Local energies of the spin-1 XYZ chain with a field along z

Each site n ∈ ℤ has a spin Sₙ of length 1 (ħ = 1), and

H = Σₙ [−SˣₙSˣₙ₊₁ − 0.5 SʸₙSʸₙ₊₁ − 1.5 SᶻₙSᶻₙ₊₁ − Sᶻₙ].

Bound the ground-state energy per site, e, by Barta's inequality with Jastrow functions.

Bounds are rounded outwards (lower ones down, upper ones and ⟨H⟩ up), but a fraction's decimal after ≈ is rounded to the nearest. Gaps come from the printed bounds.

No off-diagonal element in the z basis is positive. The ground state is then nonnegative, so for any ψ > 0, e is an average of the local energy Hψ/ψ per site over configurations, and at least its minimum. For spins of length s and z component m, put ψ = φ Π √binomial(2s, s + m). A step from m to m ± 1 then contributes s ∓ m in place of a square root. In patterns, +, 0 and − are m = 1, 0 and −1.

For φ = 1 the local energy is −3 on the repeated pattern +, −1 on 0, −1.5 on +0, 0 on +−, −2 on ++0 and −2.25 on +++0, and a search of all patterns finds nothing lower than −3.

For φ = Πₙ u^(Sᶻₙ) v^((Sᶻₙ)²), lowering Sᶻₙ and lowering Sᶻₙ₊₁ multiplies φ by u⁻² v^(−2Sᶻₙ − 2Sᶻₙ₊₁ + 2); lowering Sᶻₙ and raising Sᶻₙ₊₁, by v^(−2Sᶻₙ + 2Sᶻₙ₊₁ + 2) (with the values before the move).

pattern | local energy | at u = 5/2, v = 5/4
+ | −2.5 − 0.5u⁻²v⁻² | −2.5512
0 | −0.125(u⁻²v² + u²v²) − 0.75v² | −2.4238
− | −0.5 − 0.5u²v⁻² | −2.5000
+0 | −1.25 − 0.25u⁻² | −1.2900

Each piece of the local energy depends on at most two consecutive spins, so a configuration is a path through overlapping words, and the lowest is a cycle. The table shows a few, including the lowest from a search of them all, the pattern +, so e ≥ −2.5512.

For φ = Πₙ u^(Sᶻₙ) v^((Sᶻₙ)²) w^(SᶻₙSᶻₙ₊₁), lowering Sᶻₙ and lowering Sᶻₙ₊₁ multiplies φ by u⁻² v^(−2Sᶻₙ − 2Sᶻₙ₊₁ + 2) w^(−Sᶻₙ₋₁ − Sᶻₙ − Sᶻₙ₊₁ − Sᶻₙ₊₂ + 1); lowering Sᶻₙ and raising Sᶻₙ₊₁, by v^(−2Sᶻₙ + 2Sᶻₙ₊₁ + 2) w^(−Sᶻₙ₋₁ + Sᶻₙ − Sᶻₙ₊₁ + Sᶻₙ₊₂ − 1).

pattern | local energy | at u = 5/2, v = 6/5, w = 3/2
+ | −2.5 − 0.5u⁻²v⁻²w⁻³ | −2.5165
0 | −0.125(u⁻²v²w + u²v²w) − 0.75v²w⁻¹ | −2.4507
− | −0.5 − 0.5u²v⁻²w⁻³ | −1.1430
+0 | −0.5 − 0.25u⁻²w⁻¹ − 0.75w | −1.6517
+− | 1.5 − 1.5v⁻²w³ | −2.0156
+00 | −5/6 − (1/6)u⁻² − (1/24)(u⁻²v²w⁻¹ + u²v²w³) − 0.25v²w⁻¹ | −2.3720

With words of four spins, the search finds no cycle below the pattern +, so e ≥ −1223/486 ≈ −2.5165.

For φ = Πₙ u^(Sᶻₙ) v^((Sᶻₙ)²) w^(SᶻₙSᶻₙ₊₁) t^(SᶻₙSᶻₙ₊₂), lowering Sᶻₙ and lowering Sᶻₙ₊₁ multiplies φ by u⁻² v^(−2Sᶻₙ − 2Sᶻₙ₊₁ + 2) w^(−Sᶻₙ₋₁ − Sᶻₙ − Sᶻₙ₊₁ − Sᶻₙ₊₂ + 1) t^(−Sᶻₙ₋₂ − Sᶻₙ₋₁ − Sᶻₙ₊₂ − Sᶻₙ₊₃); lowering Sᶻₙ and raising Sᶻₙ₊₁, by v^(−2Sᶻₙ + 2Sᶻₙ₊₁ + 2) w^(−Sᶻₙ₋₁ + Sᶻₙ − Sᶻₙ₊₁ + Sᶻₙ₊₂ − 1) t^(−Sᶻₙ₋₂ + Sᶻₙ₋₁ − Sᶻₙ₊₂ + Sᶻₙ₊₃).

pattern | local energy | at u = 13/5, v = 14/13, w = 14/9, t = 16/15
+ | −2.5 − 0.5u⁻²v⁻²w⁻³t⁻⁴ | −2.5131
0 | −0.125(u⁻²v²w + u²v²w) − 0.75v²w⁻¹ | −2.1170
− | −0.5 − 0.5u²v⁻²w⁻³t⁻⁴ | −1.0981
+0 | −0.5 − 0.25u⁻²w⁻¹t⁻² − 0.75wt⁻² | −1.5463
+− | 1.5 − 1.5v⁻²w³t⁻⁴ | −2.2607
+00 | −1/3 − (1/6)u⁻²t⁻¹ − (1/24)(u⁻²v²w⁻¹t⁻² + u²v²w³t²) − 0.5t − 0.25v²w⁻¹ | −2.4792
++00 | −0.875 − 0.125(u⁻²v⁻²w⁻¹ + u⁻²w⁻¹t⁻²) − 0.03125(u⁻²v²w⁻¹t⁻⁴ + u²v²w³t⁴) − 0.375w⁻¹t² − 0.1875v²w⁻¹ | −2.5063

With words of six spins, the search finds no cycle below the pattern +, so e ≥ −2.5131.

A matrix-product state of bond dimension 8 gives e ≤ −2.51056. Each row below optimizes one factor for every product of z components of its type. The factors printed above were simplified, so a row of the same type can do better. A gap is the distance to −2.51056 as a fraction of |e| ≈ 2.51056.

products | factors | e ≥ | gap | some lowest patterns | ⟨H⟩ in ψ | time
one site | 2 | −2.548 | 1.5% | +, 0, − | −2.120 | 0.01 s
pairs, distance ≤ 1 | 3 | −2.5146 | 0.16% | +, 0, +− | −2.427 | 0.01 s
pairs, distance ≤ 2 | 4 | −2.5130 | 0.097% | +, +−, +00 | −2.437 | 0.02 s
pairs, distance ≤ 3 | 5 | −2.5128 | 0.089% | +, +−, ++00 | −2.443 | 0.06 s
pairs, distance ≤ 4 | 6 | −2.5127 | 0.085% | +, +−, ++00 | not computed | 0.5 s
degree ≤ 4, distance ≤ 2 | 14 | −2.51134 | 0.031% | +, 0, +0 | −2.475 | 0.1 s
degree ≤ 4, distance ≤ 3 | 27 | −2.51082 | 0.010% | +, 0, +0 | −2.492 | 1 s

So local energies and that state give −2.51082 ≤ e ≤ −2.51056. The lower bound comes from the optimized factors of the row “degree ≤ 4, distance ≤ 3”, by a separate certificate that is not printed. For comparison, locally translation-invariant density matrices on four spins give e ≥ −2.51111 (0.06 s), a gap of 0.00055, which is 2.1 times wider than the 0.00026 of local energies.